Rydberg blockade on a 22-site patch of the square lattice, at detuning Δ = 2

22 atoms sit on a square grid of spacing 1 (dots are empty):
  .  1  2  3  .  4  .
  5  6  7  8  9 10 11
 12 13 14 15 16 17 18
  . 19  . 20 21 22  .
A radius of 1.2 blockades 31 pairs. No such pair may be doubly excited. In units of half the Rabi frequency, H = −Σ σˣᵢ − Δk on the allowed configurations, where k counts excited atoms and Δ = 2. Bound the lowest energy E₀.

Bounds, including those on Hψ/ψ, ⟨k⟩ and the cliques' levels, are rounded outwards (lower ones down, upper ones up) unless marked ≈. Widths come from the printed bounds.

Keeping the blockade only inside the cliques {1,2}, {3,8}, {4,10}, {5,12}, {6,7}, {9,16}, {11,18}, {13,19}, {14,15}, {17,22}, {20,21} enlarges the space, which can only lower the energy. Each clique is then a superatom whose drive grows as √size, with lowest level −(2 + √(4 + 4×2))/2 > −2.733, so E₀ ≥ −11×2.733 = −30.063.

Off-diagonal elements are ≤ 0, so E₀ ≥ min Hψ/ψ for any ψ > 0 (Barta). The N(k) configurations with k excitations leave at most F(k) atoms free to be excited. Take ψ = 1.36ᵏ. Then Hψ/ψ (last column) is lowest for an excited set that leaves the most free:
k | N | such a set | its free atoms | F | −k/1.36 − 2k − 1.36F ≥
0 | 1 | {} | {1…22} | 22 | −29.92
1 | 22 | {4} | {1,2,3,5…9,11…22} | 20 | −29.94
2 | 200 | {4,11} | {1,2,3,5…9,12…17,19,20,21,22} | 18 | −29.96
3 | 988 | {4,11,19} | {1,2,3,5…9,12,14,15,16,17,20,21,22} | 16 | −29.97
4 | 2943 | {4,11,12,19} | {1,2,3,6,7,8,9,14,15,16,17,20,21,22} | 14 | −29.99
5 | 5556 | {1,3,4,5,7} | {9,11,13,15…22} | 11 | −28.64
6 | 6802 | {1,3,4,5,7,9} | {11,13,15,17…22} | 9 | −28.66
7 | 5412 | {1,3,4,5,7,9,11} | {13,15,17,19,20,21,22} | 7 | −28.67
8 | 2737 | {1,3,4,5,7,9,11,13} | {15,17,20,21,22} | 5 | −28.69
9 | 826 | {1,3,4,7,9,11,15,17,21} | {5,12,13,19} | 4 | −30.06
10 | 127 | {1,3,4,5,7,9,11,15,17,21} | {13,19} | 2 | −30.08
11 | 6 | {1,3,4,5,7,9,11,13,15,17,21} | {} | 0 | −30.09
So this ψ gives E₀ ≥ −30.09. From above, ψ = 2.2ᵏ weights the rows by N×4.84ᵏ, mostly k = 6 (2.4%), k = 7 (9.4%), k = 8 (23.1%), k = 9 (33.7%), k = 10 (25.1%) and k = 11 (5.7%). The unrounded weights give ⟨k⟩ ≥ 8.853, so E₀ ≤ −(2 + 2/2.2)⟨k⟩ ≤ −25.75.

Now let ψ be any function of k. Barta gives E₀ ≥ −29.51 if every ratio r(k) = ψ(k+1)/ψ(k) has F(k)r(k) ≤ 29.51 − 2k − k/r(k−1). Rounding each down:
  r(0) = 29.51/22 → 1.341
  r(1) = (29.51 − 2 − 1/1.341)/20 → 1.338
  r(2) = (29.51 − 4 − 2/1.338)/18 → 1.334
  r(3) = (29.51 − 6 − 3/1.334)/16 → 1.328
  r(4) = (29.51 − 8 − 4/1.328)/14 → 1.321
  r(5) = (29.51 − 10 − 5/1.321)/11 → 1.429
  r(6) = (29.51 − 12 − 6/1.429)/9 → 1.479
  r(7) = (29.51 − 14 − 7/1.479)/7 → 1.539
  r(8) = (29.51 − 16 − 8/1.539)/5 → 1.662
  r(9) = (29.51 − 18 − 9/1.662)/4 → 1.523
  r(10) = (29.51 − 20 − 10/1.523)/2 → 1.472
and finally 29.51 − 22 − 11/1.472 ≈ 0.037 ≥ 0. This is a tridiagonal eigenproblem with squared off-diagonals (k+1)F(k) = 22, 40, 54, 64, 70, 66, 63, 56, 45, 40, 22. Rayleigh's upper bound replaces F(k) by its mean (k+1)N(k+1)/N(k), giving 22, 2²×200/22 ≈ 36.4, 3²×988/200 ≈ 44.5, 4²×2943/988 ≈ 47.7, 5²×5556/2943 ≈ 47.2, 6²×6802/5556 ≈ 44.1, 7²×5412/6802 ≈ 39.0, 8²×2737/5412 ≈ 32.4, 9²×826/2737 ≈ 24.4, 10²×127/826 ≈ 15.4, 11²×6/127 ≈ 5.72.

Barta's and Rayleigh's bounds, each optimized separately, with parameters counted after symmetry and widths relative to the 5.065 that driving provably gains below −22:
  ψ(k), from the two tridiagonal eigenvalues (11 parameters): [−29.5044, −25.8055], 73%
  a factor per excited atom (11 parameters, 0.1 s): [−30.0526, −26.1837], 76%
  × a function of k (21 parameters, 0.4 s): [−29.3129, −26.1946], 62%
  × a factor per free atom (31 parameters, 1 s): [−27.5572, −26.8273], 14%
  × pair factors at distance 2 in the blockade graph (51 parameters, 2 s): [−27.3870, −26.9093], 9.4%
  eigenvector (all 25,620 configurations): [−27.0651, −27.0650]

With 51 parameters, the ψ found by minimizing ⟨H⟩ has min Hψ/ψ ≈ −58.42, while Barta's best ψ has ⟨H⟩ ≈ −26.47.

Elsewhere ψ(k) gives [−4.95, −4.61] at Δ = −4, [−15.10, −12.57] at Δ = 0 and [−221.10, −220.28] at Δ = 20. For large Δ the ends approach −11Δ − 22/Δ and −11Δ − 5.72/Δ.